A particle in a convex pentagon

The vertices are A(0, 0), B(4, 0), C(3, 3), D(2, 4) and E(0, 1). Bound the lowest eigenvalue λ of the continuum −∇² with hard walls.

Bounds are rounded outwards (lower ones down, upper ones up), and mean energies are rounded up. Gaps and errors come from the printed bounds.

Each side has a linear function d that vanishes on it, and a point's distance from it is d/|∇d|.

side | function | length | value at (2, 3/2) | length/distance
AB | d₁ = y | 4 | 3/2 | 8/3
BC | d₂ = 12 − 3x − y | √10 | 9/2 | 20/9
CD | d₃ = 6 − x − y | √2 | 5/2 | 4/5
DE | d₄ = 3x + 2 − 2y | √13 | 5 | 13/5
EA | d₅ = x | 1 | 2 | 1/2

The area is S = 10, the perimeter P = 13.182, and the last column adds up to Q = 8.7889. As 3d₁ + d₂ + d₄ = 14, the inradius is R ≤ 14/(3 + √10 + √13) ≤ 1.434. With j = 2.4048255… the first zero of J₀, the classical inequalities for convex regions give:

name | inequality | bound
Hersch | λ ≥ (π/2R)² | 1.199
Makai | λ ≥ (πP/4S)² | 1.071
Faber–Krahn | λ ≥ πj²/S | 1.816
Pólya–Szegő | λ ≤ j²Q/2S | 2.542
Pólya | λ ≤ (πP/2S)² | 4.288

Next, |∇ψ|² = (7/9)(∂yψ)² + (1/27)(3∂xψ − 2∂yψ)² + (2/27)(3∂xψ + ∂yψ)². The longest chords in these directions are 4×(0, 1) (between D and (2, 0)), (14/13)×(3, −2) (between B and (10/13, 28/13)) and (6/5)×(3, 1) (between A and (18/5, 6/5)). On a chord t×v, the squared derivative along v costs at least π²/t², so λ ≥ π²(7/144 + 169/5292 + 25/486) ≥ 1.302.

Barta's bound is the infimum of −∇²φ/φ for a positive φ. With φ = d₁ d₂ d₄ that ratio is

2/(d₁d₂) + 4/(d₁d₄) + 14/(d₂d₄).

Exact Bernstein coefficients on 19 triangles show it to be at least 1.44. At (2.1, 1.4), where d = (1.4, 4.3, 2.5, 5.5, 2.1), it is 1.444. This bound is below Faber–Krahn's.

Crouzeix–Raviart elements prove λ₂ ≥ 4.76, so Temple's bound is mean − variance/(4.76 − mean). The trial states are d₁d₂d₃d₄d₅ times a polynomial. The mean energy and variance below belong to the polynomial that is best for Temple, and Rayleigh's upper bound has its own.

degree | terms | mean | variance | Temple | Rayleigh | gap/Rayleigh | time
0 | 1 | 2.370 | 2.81 | 1.194 | 2.370 | 50% | 6 ms
1 | 3 | 2.1841 | 1.101 | 1.756 | 2.184 | 20% | 7 ms
2 | 6 | 2.249 | 1.008 | 1.847 | 2.171 | 15% | 9 ms
4 | 15 | 2.349 | 0.869 | 1.988 | 2.148 | 7.4% | 20 ms
6 | 28 | 2.333 | 0.728 | 2.033 | 2.144 | 5.2% | 30 ms
8 | 45 | 2.3132 | 0.642 | 2.050 | 2.1419 | 4.3% | 40 ms

Lehmann–Goerisch with 616 quintic finite-element functions gives 2.140600 ≤ λ ≤ 2.140601. Measured from the latter, Temple's error at degree 8 is about 70 times Rayleigh's. At C, with 153.4°, ψ grows as r^1.17, but these polynomials as r².